Lehmann's bounds on four ³A′ levels of BeH₂⁴⁺ (isosceles triangle with apex angle 120°, R = 1.25 bohr)

Two electrons move in the continuum around fixed nuclei: Be and H(2) are each a distance R from H(1), at an angle of 120°, where R = 1.25. In atomic units Ĥ = h₁ + h₂ + 1/r₁₂, with h = −∇²/2 − 4/r_Be − 1/r_H(1) − 1/r_H(2). Energies omit the nuclear repulsion, 1/1.25 + 4/1.25 + 4/2.165 ≈ 5.848. The point group is Cs, with Be at (0.55, 0, 0), H(1) at (−0.63, −0.41, 0) and H(2) at (−1.57, 0.41, 0). In the sector ³A′ (totally symmetric), the levels are E₀ ≤ E₁ ≤ …, with each multiplet counted once. Enclose the lowest few together.

Energy bounds are rounded outwards (lower ones and ρ down, upper ones up), and certified gaps are rounded up. Heights above E₀ and their percentages come from the printed bounds.

The states of h below −1.37 are counted by the eigenvalues above 1 of its Birman–Schwinger kernel. Expanding that in 1518 Sturmians, with a bound on the rest, shows that eigenvalue number 15 is at most 0.971, so there are only 14: 10×a′ + 4×a″. Gaussian orbitals |i⟩ approximate those, and 11×a′ + 4×a″ more allow for correlation. Bounds on their residuals prove h ≥ Σ eᵢ|i⟩⟨i| − 1.37(1 − P), where P projects on all 29. These are the main ones used below, with their radius about the centre of charge, their mean inverse distance from each kind of centre (which shows where they sit) and their e:

orbital | √⟨r²⟩ | ⟨1/r_Be⟩ | ⟨1/r_H(1)⟩ | ⟨1/r_H(2)⟩ | e
1a′ | 0.690 | 4.00 | 0.81 | 0.47 | −9.275
2a′ | 1.10 | 0.98 | 1.52 | 0.81 | −3.993
3a′ | 1.32 | 1.02 | 0.75 | 0.54 | −3.167
4a′ | 1.7 | 1.06 | 0.52 | 0.36 | −2.848
5a′ | 1.8 | 0.72 | 0.75 | 1.18 | −2.452
6a′ | 1.9 | 0.65 | 0.78 | 0.60 | −2.027
7a′ | 2.4 | 0.53 | 0.63 | 0.45 | −1.819
8a′ | 2.2 | 0.54 | 0.51 | 0.41 | −1.709

Without repulsion a configuration has its bare energy, the sum of its e. A state with an electron outside P is only known to lie above −9.275 − 1.37 = −10.645, a ceiling on every bound from these orbitals. Bazley's projection restores part of the repulsion: by Cauchy–Schwarz, 1/r₁₂ is at least the operator that is (Q r₁₂ Q)⁻¹ on a set Q of configurations and 0 elsewhere, so that replacement lowers every level.

Alone in Q, a configuration is lifted by 1/⟨r₁₂⟩, which is less than its true ⟨1/r₁₂⟩, while the others stay at their bare energies. The lowest few are:

sector | configuration | bare | ⟨r₁₂⟩ | bare + 1/⟨r₁₂⟩ | ⟨1/r₁₂⟩
³A′ | 1a′ 2a′ | −9.275 − 3.993 = −13.268 | 1.397 | −12.55 | 0.839
³A′ | 1a′ 3a′ | −9.275 − 3.167 = −12.442 | 1.315 | −11.68 | 0.919
³A′ | 1a′ 4a′ | −9.275 − 2.848 = −12.123 | 1.410 | −11.41 | 0.849
³A′ | 1a′ 5a′ | −9.275 − 2.452 = −11.727 | 2.044 | −11.24 | 0.623
³A′ | 1a′ 6a′ | −9.275 − 2.027 = −11.302 | 1.976 | −10.80 | 0.617
³A′ | 1a′ 7a′ | −9.275 − 1.819 = −11.094 | 2.396 | −10.68 | 0.504
³A′ | 1a′ 8a′ | −9.275 − 1.709 = −10.984 | 2.166 | −10.52 | 0.536

That projection supplies a ρ ≤ Eₙ. Take the lowest n Ritz functions ψ of K correlated Gaussians, with upper bounds λ and residuals r = (Ĥ − λ)ψ. If their matrix of (Ĥ − x)(Ĥ − ρ) has k negative eigenvalues, then at least k levels lie between x and ρ, so Eₙ₋ₖ > x. That is Lehmann's bound. Even with half its kinetic energy, h is certified to stay above −18.5. So with T the electrons' kinetic energy and any s > 0, Ĥ + c ≥ (T + s)/2 for c = 37 + s/2. Dividing the product by Ĥ + c gives a weighted bound, in which (ρ + c)μ takes the place of ‖r‖² when x is near λ, for a certified μ ≥ 2⟨r|(T + s)⁻¹|r⟩. For comparison, "one by one" estimates the gap from applying that to single functions from the top down, each taking as its ρ the better of the result for the level above and Bazley's bound on it.

³A′ has 21·20/2 (a′⊗a′) + 8·7/2 (a″⊗a″) = 238 configurations. With Q made from the lowest orbitals:

orbitals | size of Q | E₀ ≥ | E₁ ≥ | E₂ ≥ | E₃ ≥ | E₄ ≥
2 | 1 | −12.553 | −12.442 | −12.123 | −11.727 | −11.302
3 | 3 | −12.553 | −12.123 | −11.727 | −11.678 | −11.302
6 | 10 | −12.527 | −11.675 | −11.406 | −11.302 | −11.189
9 | 22 | −12.519 | −11.667 | −11.403 | −11.188 | −10.984
14 | 51 | −12.518 | −11.649 | −11.383 | −11.187 | −10.774
21 | 120 | −12.501 | −11.627 | −11.369 | −11.149 | −10.741
29 | 238 | −12.480 | −11.602 | −11.333 | −11.126 | −10.730

Take n = 4, ρ = −10.73, s = 10 and c = 42. In brackets is each Ritz value's gap to its weighted lower bound, with both rounded outwards:

K | λ₀ | λ₁ | λ₂ | λ₃ | seconds
8 | −12.105 (no bound) | −11.192 (no bound) | −10.990 (no bound) | −10.688 (no bound) | 0.4
16 | −12.340 (13.949) | −11.456 (6.936) | −11.222 (6.088) | −10.940 (4.587) | 1
32 | −12.445 (3.265) | −11.552 (2.077) | −11.298 (2.109) | −11.068 (2.097) | 2.3
64 | −12.462 (0.150) | −11.580 (0.480) | −11.315 (0.669) | −11.099 (0.616) | 5.7
128 | −12.465 (0.032) | −11.586 (0.079) | −11.319 (0.070) | −11.105 (0.184) | 13
256 | −12.4662 (0.0053) | −11.587 (0.019) | −11.320 (0.014) | −11.106 (0.040) | 44

At K = 256, the certified gaps compare with the estimates from the matrix's diagonal alone:

level | ‖r‖²/(ρ − λ) | unweighted gap | μ(ρ + c)/(ρ − λ) | weighted gap | one by one
E₀ | 3.90/1.7362 ≈ 2.2 | 9.7 | 0.000292·31.27/1.7362 ≈ 0.0053 | 0.0053 | 0.010
E₁ | 4.20/0.857 ≈ 4.9 | 6.7 | 0.000489·31.27/0.857 ≈ 0.018 | 0.019 | 0.059
E₂ | 4.09/0.590 ≈ 6.9 | 5.2 | 0.000258·31.27/0.590 ≈ 0.014 | 0.014 | 0.041
E₃ | 4.13/0.376 ≈ 11 | 3.6 | 0.000474·31.27/0.376 ≈ 0.039 | 0.040 | 0.039

Unweighted, λ − ‖r‖²/(ρ − λ) is lower for the top function (about −22.11) than for the first (−14.67), and counting down from ρ gives the lowest bound to E₀.

level | leading configurations (uncertified) | best enclosure | height above E₀
E₀ | 1a′ 2a′ 97% | [−12.4715, −12.4662] | —
E₁ | 1a′ 3a′ 93% | [−11.602, −11.587] (Bazley's) | [0.8642, 0.8845] (±1.2%)
E₂ | 1a′ 4a′ 95% | [−11.333, −11.320] (Bazley's) | [1.1332, 1.1515] (±0.80%)
E₃ | 1a′ 5a′ 92% | [−11.126, −11.106] (Bazley's) | [1.3402, 1.3655] (±0.94%)